Be₂⁷⁺ at a bond length of 0.15: a moment bootstrap for the energy, and which identities to add

An electron moves around two fixed nuclei on the z axis: A, of charge 4, at z = −0.075, and B, of charge 4, at z = 0.075. Its distances are a from A and b from B. E is the ground-state energy. In atomic units, without the constant Coulomb energy between A and B,
  H = −∇²/2 + V, with V = −4/a − 4/b.
A large variational calculation gives E ≈ −26.7438 (computed), and the continuum starts at 0. The task is to prove a lower bound without a basis set.

Use the prolate spheroidal coordinates λ = 20(a + b)/3 and μ = 20(a − b)/3, and let p = λ² − μ², so that λ ≥ 1, −1 ≤ μ ≤ 1 and V = −320λ/(3p). The lowest state is unique and has no nodes, so it is a function of λ and μ that is even in μ. With Δ = ∇²,
  |∇λ|² = 1600(λ² − 1)/(9p), |∇μ|² = 1600(1 − μ²)/(9p), ∇λ·∇μ = 0, Δλ = 3200λ/(9p), Δμ = −3200μ/(9p).

Let ψ be the lowest state, ⟨X⟩ the mean of X with weight |ψ|², and g = ∇ ln ψ. For any function f, ⟨f(H − E)⟩ = 0, which after integrating by parts reads
  ⟨f|g|²/2 + f(V − E) − Δf/4⟩ = 0.
For any vector field Y, integrating by parts gives
  ⟨Y·g + div Y/2⟩ = 0,
where div(h∇v) = ∇h·∇v + hΔv. Here Y and ∇f must stay bounded near the charges, have no jumps, and grow at most like a power, so that no boundary term is left. The bootstrap keeps a few of these identities, forgets that they come from a wave function, and allows any probability distribution of the configuration and of g that satisfies them. The bound is the lowest energy of any allowed distribution. An identity that this distribution already satisfies can't improve it alone. One that it violates may not either, if other distributions tie with it. To prove a bound, add the identities with multipliers, so that f and Y become sums. Completing the square in g gives
  ⟨f(V − E) − Δf/4 + div Y/2 − |Y|²/(2f)⟩ ≤ 0, provided that f ≥ 0.
So if the function in these brackets is nowhere negative with E₀ in place of E, then (E − E₀)⟨f⟩ ≥ 0, and E ≥ E₀. “Proved” means that this was verified rigorously for all configurations by Bernstein subdivision. Proved bounds are rounded down, and the gaps and their percentages come from the bounds and E as printed. Limits are for ε → 0⁺, and a vanishing probability can still add to a mean that is large there. The distributions are rounded, so they meet even the kept identities only to within about 3% of their terms.

Each round scans a list of 26 simple identities for single additions, taking each f with its matching Y. It also looks for groups, by adding all the identities up to some degree and, if they gain, dropping the least useful in turn. It sets aside additions that gain too little, are numerically doubtful, or would bring more than 6 new identities or 17 in all. Of the rest it keeps the one with the largest estimate of ln(old gap/new gap)/(n + 1), even if another has a better bound. Here n is the number of identities added, and the gap is to the computed E. Any other additions shown are picked afterwards, and only if their bounds are worse and don't nearly tie. The tests on the distributions also come afterwards, and play no part in the choice.

Start with (1) and (2):
  (1) f = 1: ⟨|g|²⟩/2 − 320⟨λ/p⟩/3 − E = 0.
  (2) Y = ∇λ: ⟨∇λ·g⟩ + 1600⟨λ/p⟩/9 = 0.
With f = 1 and Y = 0.6∇λ, E ≥ −32 is proved, which leaves a gap of 5.3 to the computed E.
The allowed distribution with the lowest energy is about this one (computed), which no wave function has:
  probability 1 at λ = 6, μ = 1 (on the axis, 0.38 from B), with g = −0.6∇λ
  probability 0.86ε at λ = 1 + ε, μ = 1 (at B), with g = −0.6∇λ

Round 1. Some of the candidate identities, tested on this distribution with E = −32:
  (3) f = λ: ⟨λ|g|²⟩/2 − 800⟨λ/p⟩/9 − 320⟨λ²/p⟩/3 − E⟨λ⟩ = 0.
    Here the left side is 192 − 53 − 156 + 192 ≈ 175.
  (4) Y = λ∇λ: ⟨λ∇λ·g⟩ + 800⟨λ²/p⟩/3 − 800⟨1/p⟩/9 = 0.
    Here the left side is −640 + 389 − 41 ≈ −292.
  (5) Y = μ∇μ: ⟨μ∇μ·g⟩ + 800⟨1/p⟩/9 − 800⟨μ²/p⟩/3 = 0.
    Here the left side is 0 + 41 − 122 ≈ −81.
Adding identities to those kept so far would give (computed):
  (3) and (4): no gain (meaning under about 1% of what is left to gain)
  (5): E ≥ −27.4
Keep (5). With f = 1 and Y = 0.53∇λ − 0.104μ∇μ, E ≥ −27.45 is proved, which leaves a gap of 0.71.
The allowed distribution with the lowest energy is about this one (computed), which no wave function has:
  probability 1 at λ = 2.33, μ = 0.59 (0.13 from B), with g = −0.53∇λ + 0.061∇μ

Round 2. Some of the candidate identities, tested on this distribution with E = −27.45:
  (4) as above.
    Here the left side is −191 + 285 − 17 ≈ 77.
  (6) f = λ²: ⟨λ²|g|²⟩/2 + 800⟨1/p⟩/9 − 800⟨λ²/p⟩/3 − 320⟨λ³/p⟩/3 − E⟨λ²⟩ = 0.
    Here the left side is 118 + 17 − 285 − 266 + 149 ≈ −267.
  (3) as above.
    Here the left side is 51 − 41 − 114 + 64 ≈ −40.
  (7) Y = μ²∇λ: ⟨μ²∇λ·g⟩ + 1600⟨λμ²/p⟩/9 = 0.
    Here the left side is −28.6 + 28.4 ≈ −0.2.
  (8) f = μ²: ⟨μ²|g|²⟩/2 − 800⟨1/p⟩/9 + 800⟨μ²/p⟩/3 − 320⟨λμ²/p⟩/3 − E⟨μ²⟩ = 0.
    Here the left side is 7.6 − 17.5 + 18.3 − 17.0 + 9.6 ≈ 1.0.
  (9) f = λ³: ⟨λ³|g|²⟩/2 + 800⟨λ/p⟩/3 − 1600⟨λ³/p⟩/3 − 320⟨λ⁴/p⟩/3 − E⟨λ³⟩ = 0.
    Here the left side is 280 + 120 − 1330 − 620 + 350 ≈ −1200.
  (10) Y = λ³∇λ: ⟨λ³∇λ·g⟩ + 4000⟨λ⁴/p⟩/9 − 800⟨λ²/p⟩/3 = 0.
    Here the left side is −1040 + 2580 − 280 ≈ 1260.
Adding identities to those kept so far would give (computed):
  (4) and (6): E ≥ −26.91
  (3) and (4): E ≥ −27.37
  (7): no gain
  (7) and (8): E ≥ −27.42
  (9) and (10): no gain
Keep (4) and (6). Leaving one of them out would give, for example (computed):
  (6) alone: no gain
With f = 1 + 0.0027λ² and Y = (0.4952 + 0.017λ)∇λ − 0.103μ∇μ, E ≥ −26.914 is proved, which leaves a gap of 0.17.
The allowed distribution with the lowest energy is left out, because once rounded it would make an addition that gains look useless.

Round 3. Some of the candidate identities:
  (11) Y = λ²∇λ: ⟨λ²∇λ·g⟩ + 3200⟨λ³/p⟩/9 − 1600⟨λ/p⟩/9 = 0.
  (12) f = μ⁴: ⟨μ⁴|g|²⟩/2 − 1600⟨μ²/p⟩/3 + 8000⟨μ⁴/p⟩/9 − 320⟨λμ⁴/p⟩/3 − E⟨μ⁴⟩ = 0.
Adding identities to those kept so far would give (computed):
  (3): E ≥ −26.905
  (11): E ≥ −26.902
  (3), (9), (10), (11) and (12): E ≥ −26.849
Keep (3), (9), (10), (11) and (12). Leaving one of them out would give, for example (computed):
  (3), (9), (10) and (11) alone: E ≥ −26.863
  (3), (9), (11) and (12) alone: E ≥ −26.895
With f = 1 + 0.175λ − 0.054λ² + 0.00492λ³ − 0.0011μ⁴ and Y = (0.57224 + 0.0593λ − 0.024λ² + 0.0027λ³)∇λ − 0.119μ∇μ, E ≥ −26.853 is proved, which leaves a gap of 0.11.
One more round was tried, but did not end in a better proved bound.

With 10 identities, the gap is 2.1% of the first one, and 0.41% of the binding energy.